An electron in a hard sphere with an electric field and a magnetic field

In atomic units and without spin, H = ½(p + A)² + 30z, with A = 2(−y, x, 0), in the continuum ball r < 1, with ψ = 0 at its wall. Enclose E, the lowest level with L_z = −2. Levels are counted within that sector.

Bounds are rounded outwards (lower ones and floors down, upper ones up). Gaps come from the printed numbers.

Split off U = 30z + 2(x² + y²), which is at least −30 in the ball. The rest, including 2L_z, separates, and local energies bound its first levels:
level | orbital | at least | with U = −30
1 | 3d | 12.60 | −17.40
2 | 4f | 20.41 | −9.59
3 | 5g | 29.47 | −0.53
4 | 4d | 37.35 | 7.35
5 | 6h | 39.76 | 9.76
6 | 5f | 50.25 | 20.25
7 | 7i | 51.25 | 21.25
8 | 8k | 63.94 | 33.94

Try f = r²(1 − r)Y(2, −2), where Y(ℓ, m) are normalized spherical harmonics with Condon–Shortley signs.
  zY(2, −2) = r[(√7/7)Y(3, −2)], and ⟨r⟩ = 7/10.
  (x² + y²)Y(2, −2) = r²[(6/7)Y(2, −2) − (2√3/21)Y(4, −2)], and ⟨r²⟩ = 28/55.
With ⟨½p²⟩ = 18, E ≤ 18 − 4 + 48/55 ≤ 14.88, and the variance is 199.8. Temple's bound E ≥ ⟨H⟩ − variance/(ρ − ⟨H⟩) needs a floor ρ under level 2 but above ⟨H⟩, and −9.59 is too low.

To raise it, replace U by sU − 30(1 − s), so that every level rises with s. A floor ρ for one level then stays valid at larger s. There, each negative root of (H − ρ)v = μ(H − ρ)²v in a basis gives a floor ρ + 1/μ for one of the levels below (Lehmann). With 105 polynomials, and each s chosen beforehand from their Ritz values:
s | floor used | new floors, from level 1 | seconds, given the matrices
0.4 | 33.94 for level 8 | −6.22, 2.27, 11.58, 19.16, 21.97, 32.27, 33.51 | 0.005
0.7 | 32.27 for level 6 | 0.89, 10.57, 20.40, 27.43, 31.03 | 0.004
0.8 | 31.03 for level 5 | 3.06, 13.21, 23.28, 30.08 | 0.004
1 | 30.08 for level 4 | 7.18, 18.28, 28.90 | 0.004
With ρ = 18.28 as the floor for level 2, the single function f gives E ≥ 14.873 − 199.8/3.407 ≥ −44. Four orthogonal functions, each normalized, do better:
function | row of H | row of H² | coefficient
r²(1 − r)Y(2, −2) | 14.9, 8.1, 0, −0.2 | 421.0, 337.1, 165.8, 70.4 | 5
r³(1 − r)Y(3, −2) | 8.1, 24.3, 11.7, 9.9 | 337.1, 1143.1, 2060.9, 629.9 | −5
r³(1 − r)(r − 3/4)Y(3, −2) | 0, 11.7, 63.8, 3.0 | 165.8, 2060.9, 8318.6, 574.3 | 1
r⁴(1 − r)Y(4, −2) | −0.2, 9.9, 3.0, 35.8 | 70.4, 629.9, 574.3, 2375.5 | 1
That mixture has ⟨H⟩ ≈ 462.6/52 ≈ 8.9, ⟨H²⟩ ≈ 9544.2/52 ≈ 183.5 and variance 104, so −3 ≤ E ≤ 9.

Lehmann's lower bound is Temple's for the best mixture. Here it and Ritz's upper bound use polynomials in r, x, y and z that vanish at the wall, and Δ ≈ 11.1 is the distance to level 2.
degree | functions | Lehmann from 18.28 | Ritz | gap/Δ | seconds, given the matrices
3 | 1 | −44 | 15 | 5.3 | 0.003
4 | 3 | 4.2 | 9.7 | 0.50 | 0.003
5 | 6 | 6.91 | 7.80 | 0.080 | 0.004
6 | 10 | 7.14 | 7.29 | 0.014 | 0.004
7 | 15 | 7.179 | 7.199 | 0.0018 | 0.005
9 | 28 | 7.18623 | 7.18653 | 2.7e-5 | 0.004
11 | 45 | 7.1864603 | 7.1864647 | 4.0e-7 | 0.006
The first floor, −9.59, is below E itself.

The best function has ⟨z⟩ ≈ −0.358 (f has 0) and ⟨x² + y²⟩ ≈ 0.318 (f has 0.436), and its largest weights are 0.5429 on Y(2, −2), 0.3605 on Y(3, −2), 0.0855 on Y(4, −2), 0.0103 on Y(5, −2) and 7.5e-4 on Y(6, −2) (uncertified).

Scaling the applied fields:
factor | steps in s | level 2's floor before | after | lower | upper
0.1 | 1 | 21.01 | 23.99 | 16.1444 | 16.1445
0.3 | 1 | 14.21 | 22.62 | 14.8408 | 14.8409
0.7 | 4 | 0.61 | 20.63 | 10.9473 | 10.9474
1 | 4 | −9.59 | 18.28 | 7.1864 | 7.1865
1.3 | 5 | −19.79 | 15.49 | 2.9228 | 2.9229